14 spin-polarized fermions on Haldane's sphere at 2l = 25 with Gaussian repulsion

N = 14 spin-polarized fermions share the 26 orbitals of one Landau level on a sphere, a finite shell with l = 25/2. That is the value 2l = 2 N − 3 of the Moore–Read ν = 1/2 state. With n_m the number of pairs of angular momentum 2l − m (m odd), and Haldane's pseudopotentials V_m as coefficients,
H = 0.123 n₁ + 0.015 n₃ + 0.002 n₅.
These are the rounded values for exp(−r²/2) in the n = 0 Landau level, with r the chord in magnetic lengths ℓ and radius √(25/2). There is no neutralizing background. Bound the ground-state energy E.

Bounds are rounded outwards (lower ones down, upper ones up), and the certificate's constant down. Gaps come from the printed numbers.

The 13 numbers n_m ≥ 0 sum to 91. Spread evenly over the pair states they give 1.900, the mean energy of all 9,657,700 states. The occupations 10001111110000001111110001 of the L_z orbitals give E ≤ 1.432. An unrestricted determinant (0.2 s) gives E ≤ 1.353. The best vector in 194,668 occupation states (29 s) gives E ≤ 1.184. Gaps to the best upper bound are given as shares of the 0.716 gained below that mean.

Minimizing ⟨H⟩ over mean n_m, under conditions that every state obeys, bounds E from below. The rank-k density multipole has the square G_k = 14 + 2 Σ R_k(m) n_m ≥ 0, where the 6j symbol in R_k(m) = 26(−1)^m{25/2 25/2 25−m; 25/2 25/2 k} makes it a polynomial in x = (25 − m)(26 − m)/337.5 − 1: R₁ = x, R₂ = (675 x² + 2 x − 225)/448. The twelve holes form h_m = n_m − (1/13) w_m ≥ 0 pairs in a channel of w_m states, so n₁ ≥ 49/13, n₃ ≥ 45/13, n₅ ≥ 41/13 and so on.
The G_k with k ≤ 1 leave the bound at the trivial 0.
With G₁ and G₂ alone, the minimum 0.122 has n₅ = 795/13, n₇ ≈ 7.79 and n₂₅ = 419/19, where R₂ ≈ −0.411, −0.502, 1.000 and G₁ = G₂ = 0. Dually, with rounded multipliers, every V_m ≥ 0.0022 + 0.0068 R₁ + 0.0046 R₂, and Σ R_k n_m ≥ −7, so E ≥ 91·0.0022 − 7·0.0114 ≥ 0.120.
With G₁, …, G₃ alone, the minimum 0.490 has n₃ ≈ 30.22, n₅ ≈ 18.71, n₁₃ ≈ 12.46 and n₁₅ ≈ 29.61, where R₃ ≈ −0.442, −0.340, 0.423, 0.252 and G₁ = G₂ = G₃ = 0. Dually, again with rounded multipliers, every V_m ≥ 0.0106 + 0.0281 R₁ + 0.0256 R₂ + 0.0147 R₃, so E ≥ 91·0.0106 − 7·0.0684 ≥ 0.485.
With G₁, …, G₄ alone, the minimum 0.622 has n₁ ≈ 0.431, n₃ ≈ 37.96, n₁₁ ≈ 38.69, n₁₃ ≈ 4.86 and n₂₅ ≈ 9.06, where R₄ ≈ −0.277, −0.315, −0.060, −0.341, 1.000 and G₁ = G₂ = G₃ = G₄ = 0.
With G₁, …, G₅ alone, the minimum 0.755 has n₁ ≈ 2.01, n₃ ≈ 33.81, n₉ ≈ 19.95, n₁₁ ≈ 18.18, n₁₇ ≈ 2.35 and n₁₉ ≈ 14.69, where R₅ ≈ −0.438, 0.048, −0.297, −0.312, 0.421, 0.195 and G₁ = G₂ = G₃ = G₄ = G₅ = 0.
Each row gives the bound, and the multipole that its minimum violates most, both from unrounded n_m.
conditions | E ≥ | gap | worst multipole | time
G_k, k ≤ 1 | 0.000 | 165% | G₂ = −73 | <1 ms
G_k, k ≤ 2 | 0.122 | 148% | G₃ = −72 | <1 ms
G_k, k ≤ 3 | 0.490 | 97% | G₄ = −33 | <1 ms
G_k, k ≤ 4 | 0.622 | 78% | G₁₁ = −44 | <1 ms
G_k, k ≤ 5 | 0.755 | 60% | G₁₁ = −11 | 1 ms
G_k, k ≤ 6 | 0.755 | 60% | G₁₁ = −11 | 2 ms
G_k, k ≤ 8 | 0.755 | 60% | G₁₁ = −11 | 2 ms
G_k, k ≤ 10 | 0.756 | 60% | G₁₁ = −11 | 3 ms
G_k, k ≤ 12 | 0.807 | 53% | G₁₃ = −8.7 | 4 ms
G_k, k ≤ 16 | 0.841 | 48% | G₂₂ = −1.6 | 6 ms
G_k, k ≤ 20 | 0.841 | 48% | G₂₂ = −1.6 | 9 ms
G_k, k ≤ 25 | 0.844 | 47% | all ≥ 0 | 10 ms
all G_k, holes | 0.868 | 44% | all ≥ 0 | 20 ms
Onsager's choice, subtracting the potential's own multipole expansion, gives 0.277 (gap 127%).

A rounded certificate for the full linear program subtracts
0.01838 G₁ + 0.01888 G₂ + 0.01193 G₃ + 0.00405 G₄ + 0.00017 G₁₀ + 0.00071 G₁₁ + 0.00019 G₁₂ + 0.00016 G₁₄ + 0.06544 h₁ + 0.00122 h₇ + 0.00096 h₁₇ + 0.0007 h₁₉
from H, leaving the constant −0.51050 and pair energies ≥ 0.01513. So E ≥ 91·0.01513 − 0.51050 ≥ 0.866. The best trial state's excess of 0.318 over that sits, by unrounded values, in h₁ (70%), G₃ (10%), G₄ (7%) and G₂ (6%), with the other 7% in smaller terms. The unrounded certificate, which isn't printed, proves the stronger 0.868.

For cubic O, O†O + OO† has no three-body part, so it constrains the n_m too. Its positivity for O = a†a†a† (T1: 33 blocks up to 4×4, 70 ms) gives 0.993 (gap 27%). Adding O = a†a†a (T2: 37 blocks up to 13×13, 0.2 s) gives 1.110 (gap 10%). In all, 1.110 ≤ E ≤ 1.184, with the lower bound from the run with T2, whose own certificate isn't printed.

The mean n_m for m ≤ 19 at each optimum, and the structure factor from all the unrounded n_m (uncertified):
m | x | spread evenly | linear program | + T1, T2 | best trial
1 | 0.78 | 13.72 | 3.77 | 6.39 | 7.17
3 | 0.50 | 12.60 | 25.43 | 20.10 | 18.54
5 | 0.24 | 11.48 | 11.49 | 11.53 | 11.52
7 | 0.01 | 10.36 | 2.85 | 6.96 | 8.53
9 | −0.19 | 9.24 | 6.20 | 8.83 | 9.37
11 | −0.38 | 8.12 | 13.93 | 10.67 | 9.49
13 | −0.54 | 7.00 | 14.58 | 8.92 | 7.89
15 | −0.67 | 5.88 | 2.56 | 5.88 | 5.89
17 | −0.79 | 4.76 | 1.31 | 3.50 | 4.43
19 | −0.88 | 3.64 | 1.00 | 2.81 | 3.52
G_k/14 for k = 1, …, 12, linear program: 0, 0, 0, 0, 0.32, 3.13, 1.20, 0.42, 0.93, 0, 0, 0.
+ T1, T2: 0.00, 0.06, 0.15, 0.30, 0.65, 1.85, 1.06, 0.73, 0.51, 0.34, 0.22, 0.18.
Best trial: 0.02, 0.07, 0.19, 0.38, 0.79, 1.40, 1.09, 0.71, 0.51, 0.36, 0.28, 0.26.

Adding ⟨H⟩ ≤ 1.184 and extremizing each quantity proves that every ground state has 6.38 ≤ ⟨n₁⟩ ≤ 7.39, 16.79 ≤ ⟨n₃⟩ ≤ 20.51, 9.24 ≤ ⟨G₆⟩ ≤ 30.42 and G₁ ≤ 2.02. As L(L + 1) = 168.75 G₁, its angular momentum is L ≤ 17, out of a possible 84.